Bound states of a waveguide junction with three leads

· · ← A · · · ·
· · · B · C · ·
· · · D E F G ·
← H I J K L M N
· O · · · · P ·
← Q · · · · · ·

The lettered columns are 1, 2, 2, 2, 2, 2 and 1 wide, and the rows, from the top, 2, 2, 1, 2, 1 and 1 high. Each arrow continues its row or column to infinity. With hard walls, bound the eigenvalues λₙ of −∇² below the continuum.

Bounds are rounded outwards (lower ones down, upper ones up). Gaps and binding energies come from the printed numbers.

The leads are 1 and 2 wide, so the continuum's edge is π²/4 = 2.467401. Cutting off the leads and separating these pieces, with Neumann conditions on all sides that aren't entirely wall, can only lower any level that lies below the edge:

piece | size | hard on | levels/π²
A | 2×2 | right, top | (1/4)² + (1/4)² = 1/8; too high: (1/4)² + (3/4)² = 5/8
B | 2×2 | left, right | too high: (1/2)² + 0 = 1/4
C | 2×2 | left, right, top | too high: (1/2)² + (1/4)² = 5/16
DEFJKL | 6×3 | bottom | 0 + (1/6)² = 1/36; (1/6)² + (1/6)² = 1/18; (1/3)² + (1/6)² = 5/36; too high: 0 + (1/2)² = 1/4
GMP | 2×4 | bottom, top | 0 + (1/4)² = 1/16; too high: 0 + (1/2)² = 1/4
HOQ | 1×4 | bottom, top | 0 + (1/4)² = 1/16; too high: 0 + (1/2)² = 1/4
I | 2×2 | bottom, top | too high: 0 + (1/2)² = 1/4
N | 1×2 | right, bottom, top | too high: (1/2)² + (1/2)² = 1/2

With six values below 1/4, at most six levels lie there. Hard walls around DEFGJKLM (8×3, with 73/576 and 25/144) prove at least two.

Cut each lead off. A hard wall at the cut raises the levels. A Robin wall with the coefficient κ = √(t − ε), where t is that lead's threshold, can only lower any level that lies below the energy ε. With ε at the edge, finite elements (Lehmann–Goerisch from below, Ritz from above) bracket the count:

lead kept, in widths | Robin levels ≥ | hard levels ≤ | count | time
0 | 1.057, 1.408, 1.923, 2.076, 2.358, 2.663 | 1.058, 1.410, 1.933, 2.588 | 3 to 5 | 0.6 s
1/2 | 1.057, 1.408, 1.929, 2.237, 2.407, 2.648 | 1.058, 1.409, 1.932, 2.463, 2.572 | 4 to 5 | 0.7 s
3/2 | 1.057, 1.408, 1.930, 2.294, 2.428, 2.616 | 1.058, 1.409, 1.931, 2.333, 2.494 | 4 to 5 | 0.9 s

Putting ε at each level gives the lower bounds below, and trial tails that decay at the rate κ give the upper ones. Binding is the edge minus the upper bound.

n | widest lead's κ | lower | upper | binding/edge | gap/binding
1 | 1.187 | 1.05745 | 1.05747 | 57.1% | 0.0014%
2 | 1.028 | 1.40877 | 1.40879 | 42.9% | 0.0019%
3 | 0.7326 | 1.93045 | 1.93050 | 21.8% | 0.0093%
4 | 0.3956 | 2.31074 | 2.31078 | 6.35% | 0.026%
5 | 0.1477 | 2.445528 | 2.445556 | 0.89% | 0.13%

So exactly five levels lie below the edge, and the hard walls miss one. The maps give the trial probabilities in percent (uncertified), with the sign of ψ, or ± where both signs matter.

n = 1, with under 1% in the leads:
 ·  · <1  ·  ·  ·  ·
 ·  · <1  ·  2  ·  ·
 ·  ·  2  6 14  3  ·
<1 <1  5 20 33 15 <1
<1  ·  ·  ·  · <1  ·
<1  ·  ·  ·  ·  ·  ·

n = 2, with under 1% in the leads:
  ·   ·  <1   ·   ·   ·   ·
  ·   ·  +2   ·  <1   ·   ·
  ·   · +11  +5  −3  −3   ·
 <1  +1 +28 +20  −7 −18  −1
 <1   ·   ·   ·   ·  −1   ·
 <1   ·   ·   ·   ·   ·   ·

n = 3, with under 1% in the leads:
  ·   ·  <1   ·   ·   ·   ·
  ·   ·  +2   ·  −2   ·   ·
  ·   ·  +6  ±3  −7  +3   ·
 <1  +3 +14 −10 ±12 +34  +2
 <1   ·   ·   ·   ·  +2   ·
 <1   ·   ·   ·   ·   ·   ·

n = 4, with 31% in the leads:
  ·   · +47   ·   ·   ·   ·
  ·   · +18   ·  <1   ·   ·
  ·   ·  +1  <1  <1  <1   ·
 <1  <1  −1  −1  <1  −1  <1
 <1   ·   ·   ·   ·  <1   ·
 <1   ·   ·   ·   ·   ·   ·

n = 5, with 56% in the leads:
  ·   ·  <1   ·   ·   ·   ·
  ·   ·  <1   ·  +1   ·   ·
  ·   ·  <1  −1  +1  <1   ·
+17 +17  ±2  −2  +1  −2  <1
 <1   ·   ·   ·   ·  <1   ·
 <1   ·   ·   ·   ·   ·   ·